The saturation field of the ionic Hubbard model on a chain with four-rings, pentagons and three sites per cell

Spin-½ electrons move on an infinite one-dimensional lattice with sites A, B and C in each cell. Each cell's bonds, with the far end's cell offset in brackets, are of four types:
  α: A–C
  β: B–C, A–B(1)
  γ: B–B(1)
  δ: C–A(1)
Coordination numbers are 3 for A and C, and 4 for B.

  H = −Σ_bonds t T_ij + Σ_sites [U d_i + ε n_i],

with T_ij = Σ_σ (c†_iσ c_jσ + h.c.), n_i = n_i↑ + n_i↓ and d_i = n_i↑ n_i↓. Here t = 1 and U = 10; ε = −0.5 on A and C; ε = 0.5 on B. There is n = 1 electron per site. A field adds −ω times the total Sᶻ. What is the least ω = ω_c at which the state with all spins up is a ground state?

Bounds are rounded outwards (lower ones down, upper ones up), and Lanczos's values of Δ up. Percentages come from the printed bounds.

A lower bound on ω_c. The polarized state cannot hop, and is an eigenstate of H with energy −1/6 per site. If one flipped spin changes H by Δ, a dilute gas of them wins for ω < −Δ. Apply S⁻_A + 3 S⁻_B − S⁻_C, summed over the cells R with phase exp(ikR) at k = π. Lanczos's recursion from this state has the diagonal elements 0, 10, 6820/683, ≈9.9592, ≈9.4911 and squared couplings 144/11, 1366/99, ≈14.246, ≈9.2271. Numbers marked ≈ are rounded from exact fractions, which the later steps use. Two vectors give Δ = 5 − √(25 + 144/11) ≤ −1.1717, and further ones −1.2991, −1.3166 and −1.3183.
A larger basis has every configuration, up to translation, that H reaches in a few steps from a flip within one site. With 159 of them, the lowest Δ is about −0.984 at k = 0, −0.996 at π/6, −1.037 at π/3, −1.109 at π/2, −1.203 at 2π/3, −1.286 at 5π/6 and −1.319 at π. At k = π the proved bounds are:
steps | configurations | ω_c is at least
1 | 13 | 1.1780
2 | 33 | 1.3148
3 | 51 | 1.3191
4 | 69 | 1.3194
Going on to 213 configurations adds nothing at this precision.
The flip can also fall apart. A hole at k = π changes H by at most −3.0615, and a distant down electron at k = 0 by at most 6.5000, which together prove nothing.

An upper bound. Spread the terms of one cell of H − ωSᶻ − μ Σ n_i over equivalent places in a cluster operator h, or in several (I, II, …). The whole is then a positive sum of symmetric copies of these, so if all spins up is lowest in each, it is an exact ground state. The table has the least ω for which this was proved, with each type of term's total shared equally and with the shares optimized. In equal sharing, each of several clusters counts once for every symmetric copy that it has per cell. The equivalent sites are A ~ C. Sites are named by position, so B1 is site B of cell 1.
row | sites | bonds | equal weights | optimized | excess over 1.3194 | seconds
(a) | A0 C0; A0 B1; C0 A1; B0 B1 | 1α; 1β; 1δ; 1γ | 4.434 | 3.387 | 157% | 0.1
(b) | A0 B0 C0; A0 B0 B1; A0 C0 A1 | 1α 1β; 1β 1γ; 1α 1δ | 4.195 | 2.583 | 96% | 0.4
(c) | A0 C0 A1; A0 B0 B1 | 1α 1δ; 1β 1γ | 4.873 | 2.613 | 98% | 0.2
(d) | A0 B0 C0 B1; A0 C0 A1 B1 | 1α 2β 1γ; 1α 1β 1δ | 5.348 | 2.385 | 81% | 0.4
(e) | A0 B0 C0 A1; A0 B0 B1 C1 | 1α 1β 1δ; 2β 1γ | 3.693 | 2.224 | 69% | 0.3
(f) | A0 B0 C0 A1 B1 | 1α 2β 1γ 1δ | 2.525 | 2.138 | 62% | 0.3
(g) | A0 B0 C0 A1 B1 C1 | 2α 3β 1γ 1δ | 2.188 | 1.991 | 51% | 0.8
(h) | C0 A1 B1 C1 A2 B2 | 1α 2β 1γ 2δ | 3.154 | 2.105 | 60% | 0.7
(i) | A0 B0 C0 A1 B1 C1 B2 | 2α 4β 2γ 1δ | 1.969 | 1.539 | 17% | 3

Row (a), with sites numbered from 1 as listed, has bonds α 12 in I, β 12 in II, δ 12 in III and γ 12 in IV. At ω = 3.39 and μ = 3.22, take
  h on I = −T_12 + 4.829(d_1 + d_2)/2 − 0.998(n_1 + n_2)/2 − 2.26(Sᶻ_1 + Sᶻ_2)/2.
  h on II = −2 T_12 + 10.341 d_1 + 2.244 d_2 − 4.049 n_1 − 0.001 n_2 − 2.26 Sᶻ_1 − 1.695 Sᶻ_2.
  h on III = −T_12 + 4.83(d_1 + d_2)/2 − 2.393(n_1 + n_2)/2 − 2.26(Sᶻ_1 + Sᶻ_2)/2.
  h on IV = −T_12 + 7.756(d_1 + d_2)/2 − 2.719(n_1 + n_2)/2 − 1.695(Sᶻ_1 + Sᶻ_2)/2.
All spins up has −2.128, −6.0275, −3.523 and −3.5665. With Sᶻ lower by ½, 1, 3/2, … the lowest levels exceed that by about 0.06, 0.001, 1.19, 2.26 on I; 0.07, 0.002, 2.24, 3.96 on II; 0.76, 0.001, 1.89, 2.26 on III; 0.78, 0.0009, 1.63, 1.70 on IV. So ω_c ≤ 3.39. The table's 3.387 has a separate certificate, not shown, with less rounded coefficients.

Row (c) has bonds α 12, δ 23 in I and β 13, γ 23 in II. At ω = 2.62 and μ = 5.416, take
  h on I = −T_12 − T_23 + 1.249 d_1 + 8.061 d_2 + 1.25 d_3 − 1.183 n_1 − 4.649 n_2 − 1.184 n_3 − 0.819 Sᶻ_1 − 1.634 Sᶻ_2 − 0.819 Sᶻ_3.
  h on II = −2 T_13 − T_23 + 9.44 d_1 − 0.376 d_2 + 10.376 d_3 − 4.816 n_1 + 0.186 n_2 − 5.102 n_3 − 1.968 Sᶻ_1 − 0.749 Sᶻ_2 − 1.871 Sᶻ_3.
All spins up has −8.652 and −12.026. The levels exceed that by about 0.002, 0.004, 0.21, 0.69, 2.36, 3.27 on I; 0.001, 0.004, 0.49, 1.04, 3.78, 4.59 on II. So ω_c ≤ 2.62. The table's 2.613 has a separate certificate.

Row (f) has bonds α 13, β 15 23, γ 25, δ 34. At ω = 2.14 and μ = 4.709, take
  h = −T_13 − 0.435 T_15 − 1.565 T_23 − T_25 − T_34 + 3.826 d_1 + 16.508 d_3 − 0.334 d_4 + 6.715 d_2 + 3.285 d_5 − 1.915 n_1 − 8.674 n_3 + 0.171 n_4 − 2.919 n_2 − 1.29 n_5 − 0.949 Sᶻ_1 − 2.756 Sᶻ_3 − 0.575 Sᶻ_4 − 1.268 Sᶻ_2 − 0.872 Sᶻ_5.
All spins up has −17.837. The levels exceed that by about 0.001, 0.001, 0.03, 0.34, 0.85, 1.18, 2.35, 2.73, 5.80, 6.42. So ω_c ≤ 2.14. The table's 2.138 has a separate certificate.

Row (g) has bonds α 13 46, β 15 23 56, γ 25, δ 34. At ω = 2 and μ = 5.279, take
  h = −0.224 T_13 − 0.776 T_46 − 0.359 T_15 − 0.85 T_23 − 0.791 T_56 − T_25 − T_34 + 1.578 d_1 + 11.058 d_3 − 0.055 d_4 + 7.419 d_6 + 3.905 d_2 + 6.095 d_5 − 1.206 n_1 − 6.313 n_3 + 0.122 n_4 − 4.161 n_6 − 1.878 n_2 − 2.901 n_5 − 0.416 Sᶻ_1 − 1.538 Sᶻ_3 − 0.895 Sᶻ_4 − 1.151 Sᶻ_6 − 0.962 Sᶻ_2 − 1.038 Sᶻ_5.
All spins up has −19.337. The levels exceed that by about 0.05, 0.004, 0.04, 0.12, 0.46, 0.55, 1.51, 1.85, 3.04, 3.69, 5.13, 6.00. So ω_c ≤ 2. The table's 1.991 has a separate certificate.

Row (i) is best, and equal weights reach only 1.969. Result: 1.3194 ≤ ω_c ≤ 1.539. So no larger complex can lie more than 0.2196 per flip below the best of the trial states. The upper bound comes from row (i), by a separate certificate that is not shown.